Exact dimer ground states of the spin-(2, 2, ½) diamond chain

Each cell n ∈ ℤ has spins aₙ, bₙ and cₙ of lengths 2, 2 and ½ (ħ = 1), in that order. With Tₙ = aₙ + bₙ,

H = D + λV, D = Σₙ 0.5 Tₙ², V = Σₙ [cₙ·Tₙ₊₁ + cₙ·Tₙ].

Singlets on these dimers have energy 0. Bracket the range −λ₋ ≤ λ ≤ λ₊ in which no state is lower.

If C is a spin, or a sum of spins, outside a dimer of total spin T, and has length at most ℓ, then −r T²/2 ≤ C·T ≤ ℓ T²/2, with r = 1 for ℓ = ½ and ℓ + 1 otherwise, the triplet being the worst case. H ≥ 0 as long as each dimer's term in D pays for its terms in λV.

For λ > 0, the terms of V, grouped by dimer, obey (cₙ₋₁ + cₙ)·Tₙ ≥ −2 Tₙ²/2, so λ₊ ≥ 1/2.

Any state with ⟨λV⟩ < 0 wins once |λ| > ⟨D⟩/|⟨V⟩|. Trial states that gained little or nothing are left out. As a product state that repeats every two cells, couple a₁ with b₁ to a singlet, so that ⟨a₁·b₁⟩ = −6; couple a₂ + c₂ (spin 5/2) with b₂ to total spin ½, pointing down, so that ⟨a₂·b₂⟩ = −28/5, ⟨b₂·c₂⟩ = −7/5, ⟨aᶻ₂⟩ = −14/15, ⟨cᶻ₂⟩ = −7/30 and ⟨bᶻ₂⟩ = 2/3; point c₁ up. Per cell this has ⟨D⟩ = 1/5 and ⟨V⟩ = −4/15, so λ₊ ≤ 3/4. The best state of a finite run, with singlets and unpolarized lone spins elsewhere, gives λ₊ ≤ 1/2 on c₁…c₂ (total spin 0). So λ₊ = 1/2 exactly. The upper bound comes from the finite run c₁…c₂, by a separate certificate that is not printed.

For λ < 0, the terms of −V, grouped by dimer, obey −(cₙ₋₁ + cₙ)·Tₙ ≥ −Tₙ²/2, so λ₋ ≥ 1.

As a product state that repeats every cell, point a₁, b₁, c₁ up. Per cell this has ⟨D⟩ = 10 and ⟨V⟩ = 4, so λ₋ ≤ 5/2. Finite runs give λ₋ ≤ 2 on a₁b₁c₁ (total spin 3/2) and 1 on c₁…c₂ (2). So λ₋ = 1 exactly. The upper bound comes from the finite run c₁…c₂, by a separate certificate that is not printed.